22 strictly correlated electrons in a power-law dot with a Gaussian core

In the continuous plane, 22 electrons have a density ρ that is the sum of a part ∝ exp(−r²), holding 0.5, and a part ∝ (1 + r²/36)⁻⁵, holding 21.5. Pairs at distance d repel with w = 1/d. V is the least mean repulsion of any plan, a joint distribution of the 22 positions with density ρ.

Bounds on V are rounded outwards (lower ones down, upper ones up), and percentages come from the printed numbers unless stated otherwise.

A first bound uses only ∫r²ρ = 0.5·1 + 21.5·12 = 258.5. As Σ_{i<j} d² = 22Σ|r_i|² − |Σr_i|², the mean d² of the 231 pairs is at most (2/21)·258.5 ≈ 24.6, and since w is falling and convex in d², V is at least 231 times w at that d²: V ≥ 46.5.

Upper bounds. The mean number N(r) within r is 1, 2, … at r = 0.603, 0.874, 1.10, 1.30, 1.49, 1.67, 1.84, 2.02, 2.20, 2.38, 2.56, 2.76, 2.96, 3.18, 3.41, 3.68, 3.98, 4.34, 4.79, 5.40, 6.44. Cut ρ into 2200 thin annuli of equal weight, deal them into 100 equally likely configurations, optimize each one's angles and rotate it at random. Placing electrons at N(r) = t, 1 + t, 2 + t, … for 0 < t < 1 gives V ≤ 71.765, the zigzag t, 2 − t, 2 + t, 4 − t, 4 + t, … gives 71.691, and annealing the deal gives 71.630 (14 s).

Lower bounds. Suppose w ≥ g = u(r) + u(r′) + Σ_{l≤L} K_l(r, r′) cos lθ at all radii and mutual angles θ, where each kernel K_l is positive semidefinite. Summed over all pairs and self-pairs, its term is a sum of squared multipole moments, which average at least those of ρ (zero for l > 0). So V ≥ 21∫ρu + ½∬ρρK₀ − ½Σ∫ρK_l(r, r). A semidefinite program finds g in 22 radial splines, and interval arithmetic checks it everywhere, lowering it slightly where needed. Gaps to the best plan are relative to its repulsion:
L | unknowns | V ≥ | gap | time | g at r = r′ = 2.6
0 | 253 | 49.022 | 32% | 4 s | 0.192
1 | 506 | 62.639 | 13% | 10 s | 0.271 + 0.119 cos θ
2 | 759 | 67.762 | 5.4% | 10 s | 0.318 + 0.187 cos θ + 0.061 cos 2θ
3 | 1012 | 69.967 | 2.3% | 15 s | 0.349 + 0.234 cos θ + 0.099 cos 2θ + 0.034 cos 3θ
4 | 1265 | 70.937 | 0.97% | 17 s | 0.372 + 0.270 cos θ + 0.129 cos 2θ + 0.058 cos 3θ + 0.020 cos 4θ
6 | 1771 | 71.513 | 0.16% | 35 s | 0.397 + 0.312 cos θ + 0.163 cos 2θ + 0.086 cos 3θ + 0.043 cos 4θ + 0.018 cos 5θ + 0.006 cos 6θ
8 | 2277 | 71.564 | 0.092% | 48 s | 0.405 + 0.325 cos θ + 0.174 cos 2θ + 0.096 cos 3θ + 0.051 cos 4θ + 0.024 cos 5θ + 0.010 cos 6θ + 0.003 cos 7θ + 0.001 cos 8θ
12 | 3289 | 71.567 | 0.088% | 120 s | 0.405 + 0.324 cos θ + 0.174 cos 2θ + 0.096 cos 3θ + 0.050 cos 4θ + 0.024 cos 5θ + 0.010 cos 6θ + 0.003 cos 7θ + 0.001 cos 8θ
Terms of g under 0.0005 in size are left out.

So 71.567 ≤ V ≤ 71.630. What follows is uncertified. In the best plan, multipole fluctuations account for 3% of the unrounded gap (l = 0), 3% (l = 1), 5% (l = 2), 3% (l = 3), 3% (l = 4) and 3% (l = 5). The rest is any other l, w − g on the plan's pairs, and discretization.

The bound's derivative approximates the Kantorovich potential v = δV/δρ; a trap −v would balance the repulsion. The last three columns are averages over the best plan, for an electron at r and for the count within r:
r | N(r) | ρ | v − v(8.9) | r² × outward force | distance to nearest neighbour | count's variance
0.26 | 0.19 | 0.90 | 7.91 | 0.03 | 1.1 | 0.2
0.46 | 0.59 | 0.87 | 7.80 | 0.14 | 1.1 | 0.2
1.1 | 3.01 | 0.69 | 7.11 | 1.66 | 1.2 | 0.2
1.5 | 5.08 | 0.58 | 6.51 | 3.57 | 1.2 | 0.6
1.9 | 7.32 | 0.48 | 5.86 | 6.01 | 1.3 | 0.6
2.3 | 9.57 | 0.38 | 5.20 | 8.70 | 1.4 | 0.6
2.8 | 12.22 | 0.28 | 4.41 | 12.00 | 1.6 | 0.8
3.3 | 14.53 | 0.20 | 3.68 | 14.92 | 1.8 | 0.5
3.9 | 16.75 | 0.13 | 2.92 | 17.55 | 2.1 | 0.6
4.8 | 19.03 | 0.064 | 2.02 | 19.81 | 2.6 | 0.2
7.2 | 21.39 | 0.0088 | 0.572 | 21.57 | 4.3 | 0.3
8.9 | 21.80 | 0.0023 | 0 | 21.40 | 5.9 | 0.2

How closely the rounded series for g follow w at r = r′ = 2.6 (rounded and not yet lowered, they can slightly exceed it):
θ | w | L = 1 | L = 2 | L = 4 | L = 12
15° | 1.473 | 0.386 | 0.551 | 0.796 | 0.966
30° | 0.743 | 0.374 | 0.510 | 0.660 | 0.714
45° | 0.503 | 0.355 | 0.450 | 0.502 | 0.502
60° | 0.385 | 0.331 | 0.381 | 0.375 | 0.382
75° | 0.316 | 0.302 | 0.314 | 0.299 | 0.315
90° | 0.272 | 0.271 | 0.257 | 0.263 | 0.272
105° | 0.242 | 0.240 | 0.217 | 0.241 | 0.243
120° | 0.222 | 0.212 | 0.194 | 0.221 | 0.223
150° | 0.199 | 0.168 | 0.187 | 0.193 | 0.199
180° | 0.192 | 0.152 | 0.192 | 0.193 | 0.193

Each program's dual is a relaxed pair distribution. In any plan 22 + 2⟨Σ_{i<j} cos lθ⟩ is a mean square, but these distributions need to keep it nonnegative only for l ≤ L:
l | L = 1 | L = 2 | L = 4 | L = 12 | plan
1 | 0.3 | 0.1 | 0.4 | 0.3 | 0.1
2 | −430 | 1.6 | 0.5 | 1.6 | 1.9
3 | 83 | −408 | 3 | 0.5 | 1.2
4 | 454 | 106 | 4 | 8 | 10
5 | −75 | 56 | −325 | 2.2 | 3
6 | −379 | 402 | 129 | 9 | 7